Mean inverse distances in the exact ground state of masses 3/2, 1 and ∞ and charges −1, −1 and 4

In the 3D continuum (ħ = 1), three particles with masses 3/2, 1 and ∞ and charges −1, −1 and 4 have
H = p₁²/3 + p₂²/2 + 1/r₁₂ − 4/r₁₃ − 4/r₂₃.
E is the bottom of the spectrum, with particle 3 fixed. Bound ⟨1/r₁₂⟩ and ⟨1/r₂₃⟩ in the ground state.

Final and intermediate bounds are rounded outwards (lower ones down, upper ones up), with their coefficients rounded in the safe direction. Percentages come from the printed numbers.

1. A trial state. Any state's mean energy bounds E from above. Put r₁₂ = x + y, r₁₃ = x + z, r₂₃ = y + z, with volume r₁₂r₁₃r₂₃ dx dy dz. For the weight exp(−αx − βy − γz), let Π = αβγ. In units of 1/Π³, the overlap (the integral of 1) is 2(α + β + γ)(αβ + αγ + βγ) − 4Π, and the integral of 1/r₁₂ is 2α²β² + (α + β + γ)Π. By parts, ψ = e^(−F) has ⟨p²⟩ = ⟨∇²F⟩/2. Take ψ = exp(r₁₂/2 − 11r₁₃/2 − 7r₂₃/2).
ψ² has (α, β, γ) = (10, 6, 18), Π = 1080 and overlap 2·34·348 − 4·1080 = 19344. 1/r₁₂ gives 2·60² + 36720 = 43920, 1/r₁₃ gives 2·180² + 36720 = 101520 and 1/r₂₃ gives 2·108² + 36720 = 60048.
Then p₁² gives −(1/2)·43920 + (11/2)·101520 = 536400 and p₂² gives −(1/2)·43920 + (7/2)·60048 = 188208. The kinetic energy is (1/3)·536400 + (1/2)·188208 = 272904 and the net attraction is −43920 + 4·101520 + 4·60048 = 602352.
Multiplying the exponents by λ gives ⟨H⟩ ≤ 14.1080λ² − 31.1389λ. At λ ≈ 1.104, E ≤ −31.1389²/(4·14.1080) ≤ −17.182. That's below the threshold −12, so a ground state exists.

2. Bazley's bound. Without 1/r₁₂ the ground state is exp(−6r₁₃ − 4r₂₃), at −12 − 8 = −20, and the next level is 6 higher. The bare ground state has ⟨r₁₂⟩ = 3/12 + 3/8 − (3·6² + 7·6·4 + 3·4²)/(2·10³) = 0.463, so by Cauchy–Schwarz 1/r₁₂ is at least 1/0.463 times its projector. That lifts this one state and leaves the next level where it is.
E ≥ −20 + min(1/0.463, 6) = −8260/463 ≥ −17.841.

3. Varying the repulsion. The ground state is a trial state for H + s/r₁₂, so a lower bound L on that gives s⟨1/r₁₂⟩ ≥ L + 17.182.
s = −1: L = −20, so ⟨1/r₁₂⟩ ≤ 2.82.
s = −0.5: L = −20 + min((1/2)/0.463, 6) ≥ −18.921, so ⟨1/r₁₂⟩ ≤ 3.48.
s = 0.9: L = −20 + min(1.9/0.463, 6) ≥ −15.897, so ⟨1/r₁₂⟩ ≥ 1.42.
s = 1.7: L = −20 + min(2.7/0.463, 6) ≥ −14.169, so ⟨1/r₁₂⟩ ≥ 1.77.
s = 3.1: L = −20 + min(4.1/0.463, 6) = −14, so ⟨1/r₁₂⟩ ≥ 1.02.

4. Varying particle 2's attraction. The same works for H + s/r₂₃. For 1s exponents a and b, ⟨r₁₂⟩ = 3/(2a) + 3/(2b) − (3a² + 7ab + 3b²)/(2(a + b)³).
s = −2: the exponent becomes 6 and ⟨r₁₂⟩ ≤ 0.3646; L = −12 − 6²/2 + min(1/0.3646, 9) ≥ −27.258, so ⟨1/r₂₃⟩ ≤ 5.04.
s = −1: the exponent becomes 5 and ⟨r₁₂⟩ ≤ 0.4024; L = −12 − 5²/2 + min(1/0.4024, 9) ≥ −22.015, so ⟨1/r₂₃⟩ ≤ 4.84.
s = 1: the exponent becomes 3 and ⟨r₁₂⟩ ≤ 0.5710; L = −12 − 3²/2 + min(1/0.5710, 3.375) ≥ −14.749, so ⟨1/r₂₃⟩ ≥ 2.43.
s = 2: the exponent becomes 2 and ⟨r₁₂⟩ ≤ 0.8008; L = −12 − 2²/2 + min(1/0.8008, 1.5) ≥ −12.752, so ⟨1/r₂₃⟩ ≥ 2.21.

5. The virial theorem. The kinetic energy is T = −E ≥ 17.182, and dilating the bare bound −20 limits the attraction to 2√(20T). The repulsion is the attraction less 2T, and that limit falls for T > 5, so ⟨1/r₁₂⟩ ≤ 2(√(20·17.182) − 17.182) ≤ 2.72.

Result: 1.77 ≤ ⟨1/r₁₂⟩ ≤ 2.72 and 2.43 ≤ ⟨1/r₂₃⟩ ≤ 4.84. The trial state has 2.51 and 3.43, and the widths are 37.8% and 70.3% of those, against 3.8% for the energy. A large basis gives 2.57 and 3.50 (uncertified).

Second case. Three particles with masses 3/2, 1 and ∞ and charges −3/4, −1 and 4 have
H = p₁²/3 + p₂²/2 + 3/(4r₁₂) − 3/r₁₃ − 4/r₂₃.

1. A trial state. Take ψ = exp(r₁₂/2 − 5r₁₃ − 9r₂₃/2).
ψ² has (α, β, γ) = (9, 8, 19), Π = 1368 and overlap 2·36·395 − 4·1368 = 22968. 1/r₁₂ gives 2·72² + 49248 = 59616, 1/r₁₃ gives 2·171² + 49248 = 107730 and 1/r₂₃ gives 2·152² + 49248 = 95456.
Then p₁² gives −(1/2)·59616 + 5·107730 = 508842 and p₂² gives −(1/2)·59616 + (9/2)·95456 = 399744. The kinetic energy is (1/3)·508842 + (1/2)·399744 = 369486 and the net attraction is −(3/4)·59616 + 3·107730 + 4·95456 = 660302.
Multiplying the exponents by λ gives ⟨H⟩ ≤ 16.0870λ² − 28.7487λ. At λ ≈ 0.8935, E ≤ −28.7487²/(4·16.0870) ≤ −12.844. That's below the threshold −8, so a ground state exists.

2. Bazley's bound. Without 3/(4r₁₂) the ground state is exp(−9r₁₃/2 − 4r₂₃), at −27/4 − 8 = −59/4, and the next level is 81/16 higher. The bare ground state has ⟨r₁₂⟩ = 3/9 + 3/8 − (3·(9/2)² + 7·(9/2)·4 + 3·4²)/(2·(17/2)³) ≤ 0.5173, so by Cauchy–Schwarz 3/(4r₁₂) is at least (3/4)/0.5173 times its projector.
E ≥ −59/4 + min((3/4)/0.5173, 81/16) ≥ −13.301.

3. Varying the repulsion. The ground state is a trial state for H + s/r₁₂, so a lower bound L on that gives s⟨1/r₁₂⟩ ≥ L + 12.844.
s = −0.75: L = −59/4 = −14.75, so ⟨1/r₁₂⟩ ≤ 2.55.
s = −0.375: L = −59/4 + min((3/8)/0.5173, 81/16) ≥ −14.026, so ⟨1/r₁₂⟩ ≤ 3.16.
s = 0.95: L = −59/4 + min(1.7/0.5173, 81/16) ≥ −11.464, so ⟨1/r₁₂⟩ ≥ 1.45.
s = 1.85: L = −59/4 + min(2.6/0.5173, 81/16) ≥ −9.724, so ⟨1/r₁₂⟩ ≥ 1.68.
s = 3.15: L = −59/4 + min(3.9/0.5173, 81/16) ≥ −9.688, so ⟨1/r₁₂⟩ ≥ 1.00.

4. Varying particle 2's attraction. The same works for H + s/r₂₃.
s = −2: the exponent becomes 6 and ⟨r₁₂⟩ ≤ 0.4289; L = −27/4 − 6²/2 + min((3/4)/0.4289, 5.0625) ≥ −23.002, so ⟨1/r₂₃⟩ ≤ 5.08.
s = −1: the exponent becomes 5 and ⟨r₁₂⟩ ≤ 0.4624; L = −27/4 − 5²/2 + min((3/4)/0.4624, 5.0625) ≥ −17.629, so ⟨1/r₂₃⟩ ≤ 4.79.
s = 1: the exponent becomes 3 and ⟨r₁₂⟩ ≤ 0.6174; L = −27/4 − 3²/2 + min((3/4)/0.6174, 3.375) ≥ −10.036, so ⟨1/r₂₃⟩ ≥ 2.80.
s = 2: the exponent becomes 2 and ⟨r₁₂⟩ ≤ 0.8362; L = −27/4 − 2²/2 + min((3/4)/0.8362, 1.5) ≥ −7.854, so ⟨1/r₂₃⟩ ≥ 2.49.

5. The virial theorem. The kinetic energy is T = −E ≥ 12.844, and dilating the bare bound −59/4 limits the attraction to 2√((59/4)T). The repulsion is the attraction less 2T, and that limit falls for T > 59/16, so ⟨1/r₁₂⟩ ≤ 2(√((59/4)·12.844) − 12.844)/(3/4) ≤ 2.46.

Result: 1.68 ≤ ⟨1/r₁₂⟩ ≤ 2.46 and 2.80 ≤ ⟨1/r₂₃⟩ ≤ 4.79. The trial state has 2.32 and 3.71, and the widths are 33.6% and 53.6% of those, against 3.6% for the energy. A large basis gives 2.36 and 3.73 (uncertified).